Error bounds on the spatial extent of cyanogen

Cyanogen, NCCN, is linear, in the order N–C–C–N along z. It has N–C = 1.16 Å and C–C = 1.39 Å. Ĥ is the Coulomb Hamiltonian of 10 electrons (16 more are frozen) in 10 orbitals: 5σg² 1πu⁴ 1πg⁴ of Hartree–Fock (RHF) in cc-pVDZ, and the lowest 5 of the 7 virtual combinations closest to the STO-3G space. Its rounded integrals define a finite-basis problem, not the continuum one. Energies are in mEh, with totals counted from E(RHF) = −184.603 Eh. The Fock levels are 5σg −621 (92% on N), 1πu −595 (61% on C), 1πg −494 (64% on N), 2πu 141 (61% on N), 2πg 394 (64% on C) and 5σu 413 (87% on C). Percentages are uncertified weights of orbitals on sets of like atoms and, below, of vectors in excitations i → a of the RHF determinant (only the largest are listed).

ψ is the lowest of 2584 ¹Ag states (in D₂h), and A is the spatial extent, Σr² over the 10 active electrons, about the centre of nuclear charge (in a₀²). Operators are projected on these states. Enclose ⟨A⟩ in ψ from the means E, a and standard deviations σ, Δ of Ĥ, A in trial states φ: configuration interaction truncated by excitation rank. A sharp floor under the second level may be used. Bounds are rounded outwards. Widths are taken from the printed bounds; other table entries, intermediate steps and diagnostics use unrounded values.

As an exception, ratios quoted in the text come from the printed numbers. Bounds on sin θ are rounded up, and the worst-case cos θ down.

The one-electron matrix of A has the rounded eigenvalues 4.5 (×2), 4.6 (×2), 4.7, 14.5 (×4), 17.3. Filling the unrounded ones from either end with 5 pairs gives A₋ = 45 ≤ A ≤ A₊ = 151. Shell by shell, RHF gives 2×17.265 (5σg) + 4×8.591 (1πu) + 4×11.099 (1πg) ≈ 113.29. The determinant's Δ² = 4×4.91² (1πu → 2πu) + 4×4.66² (1πg → 2πg) ≈ 13.5², and its σ² = 475² is 41% 1πu 1πg → 2πu 2πg, 18% 1πg² → 2πu² and 15% 1πu² → 2πu². The second ¹Ag level (75% 1πu → 2πu), rounded down, is β = 229. A verified Cholesky factorization of Ĥ − β plus a rank-one term proves that only ψ lies below it (this step needs the whole matrix, and is not timed below).

Write ψ = φ cos θ + χ sin θ, with χ ⊥ φ. Any admixture of levels above β adds to the spread of φ's energy, so (Temple, Eckart) tan θ ≤ σ/(β − E), which for CISD is 183.3/(229 + 152.7): at worst, sin θ = 0.433 and cos θ = 0.9013. If B ⪰ 0 has mean b in φ, Cauchy–Schwarz gives ⟨B⟩ ≥ ⟨ψ|B|φ⟩²/b ≥ (b cos θ − Δ sin θ)²/b for a positive bracket (Weinhold). Here a = 113.1 and Δ = 10.50. For B = A − 45 the bracket is 68.1×0.9013 − 10.50×0.433 = 56.8, so ⟨A⟩ ≥ 45 + 56.8²/68.1 ≈ 92. For B = 151 − A the bracket is 37.9×0.9013 − 10.50×0.433 = 29.6, so ⟨A⟩ ≤ 151 − 29.6²/37.9 ≈ 128.

The same steps for each trial state, with the milliseconds taken to find it, give:
φ | dimension | ms | E | σ | a | Δ | sin θ ≤ | lower | upper
RHF | 1 | <0.1 | 0.0 | 475 | 113.3 | 13.5 | 0.901 | 49 | A₊
CISD | 62 | 0.4 | −152.7 | 183 | 113.1 | 10.5 | 0.433 | 92 | 128
CISDT | 282 | 4 | −153.6 | 178 | 113.2 | 10.5 | 0.422 | 93 | 128
CISDTQ | 900 | 72 | −167.6 | 47.9 | 113.1 | 9.85 | 0.120 | 109.7 | 116.0
CISDTQ5 | 1684 | 410 | −167.7 | 43.9 | 113.1 | 9.84 | 0.110 | 110.1 | 115.7
CISDTQ56 | 2302 | 1800 | −168.3 | 7.21 | 113.10 | 9.79 | 0.0182 | 112.72 | 113.47

Every interval contains the RHF value, 113.291, so the direction of the correlation shift is not decided. The width at CISDTQ56 is 3.9 times 0.192, the distance from RHF's 113.291 to the uncertified true 113.099.

Diagonalization (uncertified) gives E₀ = −168.31 and ⟨A⟩ = 113.099, and locates the slack. For some of the trial states, the table compares the bound on sin θ that an exact E₀ would allow with the true value, and then shows what the error χ is made of and how much it changes ⟨A⟩:
φ | E − E₀ | Eckart's √((E − E₀)/(β − E₀)) | true sin θ | χ | unsigned cosine of χ and (A − a)φ | linear term, sin 2θ ⟨χ, Aφ⟩ | ⟨A⟩ − a
CISD | 16 | 0.20 | 0.095 | 80% quadruples | 0.011 | 0.021 | −0.0039
CISDT | 15 | 0.20 | 0.092 | 86% quadruples | 0.021 | −0.040 | −0.058
CISDTQ | 0.73 | 0.043 | 0.016 | 74% 6-fold excitations | 0.017 | 0.0055 | 0.0040
CISDTQ5 | 0.61 | 0.040 | 0.014 | 92% 6-fold excitations | 0.017 | −0.0050 | −0.0056
CISDTQ56 | 0.013 | 0.0058 | 0.0019 | 65% 8-fold excitations | 0.011 | 0.00041 | 0.00037

At CISDT, the bound on sin θ is 4.6 times the truth: it allows for an error only 397 above E₀, while the root-mean-square excitation is 1950. For CISDT, (A − a)φ is 80% singles and χ mainly quadruples, and taking the two as parallel overstates the linear term 48-fold.

With CISDTQ56's sin θ ≤ 0.0182, other observables are bounded too:
observable | range | RHF | a | Δ | lower | upper
occupation of 2πu, the number of electrons in that shell | [0, 4] | 0 | 0.172 | 0.529 | 0.153 | 0.193
quadrupole moment Θ_zz, ½Σq(3z² − r²) over all charges q, about the centre of nuclear charge (in ea₀²) | [−52, 60] | −6.66 | −6.79 | 10.6 | −7.20 | −6.38

Varying C–C, with new orbitals, CISDTQ56 gives:
C–C | β − E | σ | sin θ ≤ | range | a | Δ | lower | upper
1.20 Å | 381 | 6.44 | 0.0170 | [42.7, 138.3] | 103.31 | 8.87 | 102.99 | 103.62
1.39 Å | 397 | 7.21 | 0.0182 | [45, 151] | 113.10 | 9.79 | 112.72 | 113.47
1.50 Å | 402 | 7.45 | 0.0186 | [47, 158] | 118.78 | 10.3 | 118.36 | 119.17
1.70 Å | 404 | 7.76 | 0.0193 | [52, 171] | 128.95 | 11.2 | 128.49 | 129.40

So ⟨A⟩ rises at each step from 1.20 Å to 1.70 Å.